Bounds on the magnetization curve of the mixed-spin (1, 1/2) Heisenberg antiferromagnet on a bond-depleted triangular lattice, J = (1, 1, 1)

Spins 1 (A sites) and 1/2 (B sites) sit on an infinite triangular lattice with 4/9 of its bonds removed. Its 2D cell has three sites (A1, A2, B), and A2(1,0) is A2 shifted by (1,0) cells. Each cell's five bonds form three symmetry classes:
class 1, J₁ = 1: A1–A2(1,0), A1–A2(0,1) (making chains)
class 2, J₂ = 1: A1–B, A2–B (making three-site paths)
class 3, J₃ = 1: A1–A2 (making dimers)
H = Σ J Sᵢ·Sⱼ − h Σ Sᶻᵢ counts each bond once, with ħ = 1. Bound the ground-state energy per site e at every h ≥ 0, and the field h* at which all spins become polarized.

Decimal bounds and ranges are rounded outwards (lower ends down, upper ends up), the cone's coefficient of sin²θ up and its highest h down. Gaps and the trial energy's size come from the rounded bounds.

Let c₁, c₂, c₃ be the mean of ⟨S·S⟩ over each class, and m that of ⟨Sᶻ⟩, which by site letter is m = (2/3)m(A) + (1/3)m(B). Then e = (2/3)c₁ + (2/3)c₂ + (1/3)c₃ − hm. A piece with total spin T has Tᶻ ≤ T, so any rising line under its levels, plotted against T, is an operator inequality in Tᶻ. Averaged over the piece's symmetry copies, it holds for these means in any state. S₁, S₂, … are a piece's spins as listed, and a sum of spins shares its letter with its quantum number.

The bond A1–A2(1,0) has levels −2, −1, 1 at T = 0, 1, 2, so c₁ ≥ max[−2, 2m(A) − 2, 4m(A) − 3].
The bond B–A1 has levels −1, 1/2 at T = 1/2, 3/2, so c₂ ≥ max[−1, (3/2)m(A) + (3/2)m(B) − 7/4].
The bond A1–A2 likewise gives c₃ ≥ max[−2, 2m(A) − 2, 4m(A) − 3].
(a) On the triangle {B, A1, A2}, T = S₁+S₂+S₃ gives S₁·S₂ + S₁·S₃ + S₂·S₃ = (1/2)T(T+1) − 19/8. Its lowest level for each T is −2, −1/2, 2 at T = 1/2, 3/2, 5/2, and Tᶻ averages to 2m(A) + m(B). So
  2c₂ + c₃ ≥ max[−2, 3m(A) + (3/2)m(B) − 11/4, 5m(A) + (5/2)m(B) − 17/4].
(b) On the two-arm star {A1, A2(1,0), A2(0,1)}, K = S₂+S₃ and T = S₁+K give S₁·K = (1/2)T(T+1) − (1/2)K(K+1) − 1. Its lowest level for each T is −2, −3, −1, 2 at T = 0, 1, 2, 3, and Tᶻ averages to 3m(A). So
  2c₁ ≥ max[−3, 6m(A) − 5, 9m(A) − 7].

Minimizing e under these, with c₁ ≤ 1, c₂ ≤ 1/2, c₃ ≤ 1, |m(A)| ≤ 1 and |m(B)| ≤ 1/2, gives a broken line:
h | optimal c₁, c₂, c₃ | optimal m(A), m(B) | e ≥
0 to 3/2 | −3/2, −1/4, −3/2 | 1/4, 0 | −5/3 − (1/6)h
3/2 to 7/2 | −3/2, 1/8, −3/2 | 1/4, 1/2 | −17/12 − (1/3)h
7/2 to 13/2 | −1, 1/4, −1 | 1/2, 1/2 | −5/6 − (1/2)h
above 13/2 | 1, 1/2, 1 | 1, 1/2 | 4/3 − (5/6)h
As e is concave in h, and its slope is at least −5/6, only the corners need proof, each by a positive combination of the inequalities:
  h = 0: e = (1/3)(2c₂ + c₃) + (2/3)c₁ ≥ −2/3 − 1 = −5/3
  h = 3/2: e = (1/6)(4c₂ + 2c₃ − 6m(A) − 3m(B)) + (2/3)c₁ ≥ −11/12 − 1 = −23/12
  h = 7/2: e = (2/3)(−m(B)) + (2/3)(c₁ − 2m(A)) + (1/6)(4c₂ + 2c₃ − 6m(A) − 3m(B)) ≥ −1/3 − 4/3 − 11/12 = −31/12
  h = 13/2: e = (4/3)(−m(B)) + (2/3)(c₁ − 4m(A)) + (1/6)(4c₂ + 2c₃ − 10m(A) − 5m(B)) ≥ −2/3 − 2 − 17/12 = −49/12

Trial states give upper bounds. In the cone state the spins have azimuth 0° at A1, 150° at A2, 240° at B, advancing by 30° and 30° per cell along the axes, and one polar angle θ. So e ≤ −1.0386 sin²θ + (4/3) cos²θ − (5/6)h cos θ, which is least at cos θ ≈ 0.1757 h, up to 1.
State 1 has A1 down and the rest up: c₁ = −1, c₂ = 0, c₃ = −1 and m = 1/6, so e ≤ −1 − (1/6)h.
State 2 has all spins up: c₁ = 1, c₂ = 1/2, c₃ = 1 and m = 5/6, so e ≤ 4/3 − (5/6)h.

The pieces are added one at a time below. Gaps are relative to 1.038, the size of the trial energy at h = 0. The last column is what the inequalities allow once e is at most the trial energy, before that is rounded.
h | e ≥ from bonds | with (a) | with (b) | e ≤ | gap | m over its saturated value
0 | −2.667 | −2.000 | −1.667 | −1.038 (cone) | 61% | ≤ 0.53
1 | −2.834 | −2.167 | −1.834 | −1.166 (state 1) | 64% | ≤ 0.64
2 | −3.000 | −2.334 | −2.084 | −1.333 (state 1) | 72% | ≤ 0.74
3 | −3.167 | −2.500 | −2.417 | −1.697 (cone) | 69% | 0.01 to 0.82
4 | −3.334 | −2.834 | −2.834 | −2.209 (cone) | 60% | 0.16 to 0.90
5 | −3.667 | −3.334 | −3.334 | −2.868 (cone) | 45% | 0.32 to 0.98
6 | −4.167 | −3.834 | −3.834 | −3.666 (state 2) | 16% | 0.52 to 1.00

Above h = 13/2 the lower bound equals the polarized state's energy, so h* ≤ 13/2 = 6.5. The cone is lower than that state up to h = 5.692. Small tilts εu, with u = 1, −1, 0 on A1, A2, B, do better. As Σ(uᵢ − uⱼ)² is 8, 2 and 4 by class, they change a cell's energy by ε²/2 times hΣSᵢuᵢ² − ΣJSᵢSⱼ(uᵢ − uⱼ)² = 2h − 13, which is negative for h < 13/2. So h* = 13/2 exactly.